Ground state of 29 particles with the Yukawa repulsion exp(−0.5r)/r in a 3D harmonic trap

29 identical classical particles move in 3 dimensions, each with the energy U = ρ²/2 at distance ρ from the centre. Each of the 406 pairs adds v = exp(−0.5r)/r, with r the straight-line distance. Enclose the lowest energy E₀ over all configurations.

Bounds are rounded outwards (lower ones down, upper ones up). Gaps come from the printed bounds, and shares of the gap are rounded so that they add up.

The tangent in r² at r = 2.63 gives v ≥ 0.22024 − 0.017083r² (rounded outwards). As Σ_pairs r² ≤ 29 Σρ², each particle is left with U − 0.495407ρ² ≥ 0, and E₀ ≥ 89.4.

The best of 600 numerical descents (point group C1), with its particles grouped by ρ, and with distances and energies from the unrounded positions:
particles | ρ | nearest r | ΣU | Σv within
4 | 0.85 to 0.87 | 1.39 to 1.4 | 1.477 | 2.120
25 | 2.02 to 2.16 | 1.37 to 1.47 | 54.700 | 35.510
Pairs between rows add 17.218. The total, verified and rounded up, gives E₀ ≤ 111.025.

Let K(x, x′) = Σ_m K_m(ρ, ρ′) P_m(cos γ), with Legendre polynomials of the angle γ at the centre. If each K_m is a positive semidefinite form in a few functions of ρ, then Σ_ij K, with i = j included, is a sum of squares. Subtracting it and sharing the one-body terms among the pairs gives E₀ ≥ 406 min [v − 2K(x, x′) + W(x) + W(x′)] with W = [U − K(x, x)]/28. With functions adapted to the trial configuration above, a semidefinite program picks K at sampled positions, and the minimum is then bounded rigorously on small cells, and far out by the growth of U. Its dual, the relaxed optimum, is a pair distribution that no configuration need have. The table gives its (uncertified) particle count and mean ρ in zones cut midway between the rows above. Gaps are relative to 29a|v′(a)| = 17.3, with a = 1.41 the median nearest distance.
functions for m = 0, 1, … | relaxed optimum | lower bound | gap | seconds
3 1 1 1 | 2.38 at 0.99, 26.62 at 1.83 | 99.6 | 66% | 4.7
4 3 2 1 1 1 | 0.81 at 0.63, 28.19 at 1.92 | 107.91 | 18% | 5.7
5 3 3 2 2 1 1 1 | 3.08 at 0.8, 25.92 at 2.05 | 110.484 | 3.1% | 5.6
6 4 4 3 3 2 2 2 1 1 | 4.01 at 0.87, 24.99 at 2.09 | 110.885 | 0.81% | 6.1
7 5 5 4 4 3 3 2 2 2 1 1 1 | 4 at 0.86, 25 at 2.09 | 110.909 | 0.67% | 6.2

A harmonic costs nothing on a thin shell where its own sum vanishes. On the trial's largest row, the unrounded angles give Σ_ij P_m(cos γ) = 0.001, 0.003, 0.28, 0.15, 0.22, 0.49, 1.29, 37.25, 119.5, 24.94, 8.25, 3.97 for m = 1 to 12. Of the best kernel's gap of 0.116 (with shares from unrounded values), 19% is the trial's Σ_ij K, led by m = 5 (5%) and m = 6 (5%). Passing from sampled positions to whole cells loses 15%, and the rest is pairs above the minimum.

The number n of particles with ρ < 1.4375 is 4 in the trial and 4 in the best kernel's relaxed optimum. Once n is fixed, pairs with two, one or no particles there can have separate minima. For n = 4 a new kernel gives 6 × 0.274297 + 100 × 0.272833 + 300 × 0.273287 ≥ 110.915. One more kernel is made for n = 0 to 3 together and one for n = 5 to 29 together (20 s in all), and each n takes the best bound from any kernel, the earlier ones included:
n | E, at least
0 to 1 | 111.075
2 | 111.019
3 | 110.954
4 | 110.915
5 | 110.963
6 | 111.029
7 to 29 | 111.097
Bounds above 111.025 rule out all but n = 2 to 5 for a ground state. In all, 110.915 ≤ E₀ ≤ 111.025, a gap of 0.64% against the tangent's 125%.